Lowest level of an undecomino with free and attractive walls

A · · · ·
B · C · ·
D E F G H
I J · · ·
K · · · ·

In the union of these 11 unit squares, a particle has the energy ∫|∇ψ|² + ∮αψ², so that ∂ψ/∂n + αψ = 0 on the boundary. Here α = −1 along the left of ABDIK, the left of C and the right of C; and α = 0 (free, or Neumann) on every other wall. Bound the lowest eigenvalue λ, in the continuum. Where is the coarse lower bound's slack?

Bounds are rounded outwards (lower ones down, upper ones up). Gaps come from the printed bounds.

A constant ψ gives λ ≤ (−1×7)/11 = −7/11. Along a straight run of squares, the energy per unit probability is at least the lowest level of an interval with the same length and end coefficients.

direction | runs | length | α at the ends | level ≥
along x | A, B, K | 1 | −1, 0 | −1.440
along x | C | 1 | −1, −1 | −2.383
along x | DEFGH | 5 | −1, 0 | −1.001
along x | IJ | 2 | −1, 0 | −1.067
along y | ABDIK | 5 | 0, 0 | 0
along y | CF, EJ | 2 | 0, 0 | 0
along y | G, H | 1 | 0, 0 | 0

No square's two runs are cheaper than C's, so slicing gives λ ≥ −2.383.

From above, try a piecewise bilinear ψ with these corner values:

20 11  ·  ·  ·  ·
19 10  4  4  ·  ·
16  7  3  2  0  0
14  5  3  1  1  0
13  6  3  ·  ·  ·
13  7  ·  ·  ·  ·

Summed over A to K, ∫|∇ψ|² = (492 + 540 + 16 + 510 + 64 + 16 + 10 + 4 + 388 + 40 + 256)/6 = 1168/3 and ∫ψ² = (8346 + 6354 + 388 + 4224 + 760 + 190 + 40 + 4 + 3442 + 670 + 3550)/36 = 6992/9. The integral of ψ² is 3857/3 where α = −1. So λ ≤ −8067/6992 ≤ −1.153.

Hersch's method gives each shared edge its own number p, and adds p∫ψ² over that edge to the energy on one side and −p∫ψ² on the other, which changes nothing in total. Each square then separates into intervals with these Robin coefficients at their ends (α at walls), and λ is at least the lowest square's level. The table gives each interval's two coefficients and its ground state, with rounded constants and coordinates measured within the square, and adds up the exact levels, each rounded down.

square | x ends: ground state | y ends: ground state | level ≥
A | (−1, 0): cosh(1.20(1−x)) | (0.1, 0): cos(0.311(1−y)) | −1.440 + 0.096 = −1.344
B | (−1, 0): cosh(1.20(1−x)) | (0.23, −0.1): cos(0.320y − 0.62) | −1.440 + 0.102 = −1.338
C | (−1, −1): cosh(1.54x − 0.77) | (1.66, 0): cos(1.02(1−y)) | −2.383 + 1.040 = −1.343
D | (−1, 0.53): cosh(1.08(1−x) + 0.54) | (0.09, −0.23): cosh(0.410y + 0.22) | −1.171 − 0.169 = −1.340
E | (−0.53, −0.96): cosh(1.33x − 0.42) | (0.51, 0): cos(0.659(1−y)) | −1.773 + 0.433 = −1.340
F | (0.96, 1.13): cos(1.33x − 0.63) | (0, −1.66): cosh(1.76y) | 1.768 − 3.102 = −1.334
G | (−1.13, 0.95): cosh(1.15(1−x) + 1.2) | (0, 0): 1 | −1.327
H | (−0.95, 0): cosh(1.16(1−x)) | (0, 0): 1 | −1.341
I | (−1, 0.59): cosh(1.07(1−x) + 0.62) | (−0.1, −0.09): cosh(0.439(1−y) − 0.21) | −1.146 − 0.194 = −1.340
J | (−0.59, 0): cosh(0.852(1−x)) | (0, −0.51): cosh(0.781y) | −0.727 − 0.610 = −1.337
K | (−1, 0): cosh(1.20(1−x)) | (0, 0.1): cos(0.311y) | −1.440 + 0.096 = −1.344

Hence λ ≥ −1.344, set by A and K. Subdividing tightens this. Each row below uses the optimal p on its grid for the lower bound, and Rayleigh–Ritz with piecewise biquadratic functions for the upper one. Graded parts grow as 1:3:5:… from both ends.

parts per side | numbers p | functions | lower | upper | gap/(−upper) | time
1 | 11 | 67 | −1.341 | −1.299 | 3.2% | 9 ms
2 equal | 66 | 221 | −1.331 | −1.304 | 2.1% | 30 ms
4 graded | 308 | 793 | −1.3128 | −1.3071 | 0.44% | 50 ms
8 graded | 1320 | 2993 | −1.3092 | −1.3078 | 0.11% | 0.2 s
16 graded | 5456 | 11617 | −1.30827 | −1.30791 | 0.028% | 0.7 s

With undivided squares, the best p makes all 11 levels equal, and their Lagrange multipliers act as probabilities. On the best trial state the 11 inequalities have a total slack of −1.30791 − (−1.341) ≈ 0.033. The shares, uncertified, are:

square | multiplier | trial probability | slack
A | 11.1% | 23.3% | 0.3%
C | 50.2% | 21.1% | 16.7%
B | 9.0% | 17.7% | 5.3%
D | 6.2% | 10.9% | 2.6%
K | 5.9% | 9.7% | 2.3%
I | 5.3% | 8.6% | 1.2%
F | 6.2% | 3.1% | 24.2%
E | 2.8% | 2.8% | 29.6%
J | 1.4% | 1.9% | 5.0%
G | 1.7% | 0.8% | 12.8%
H | 0.2% | 0.1% | <0.1%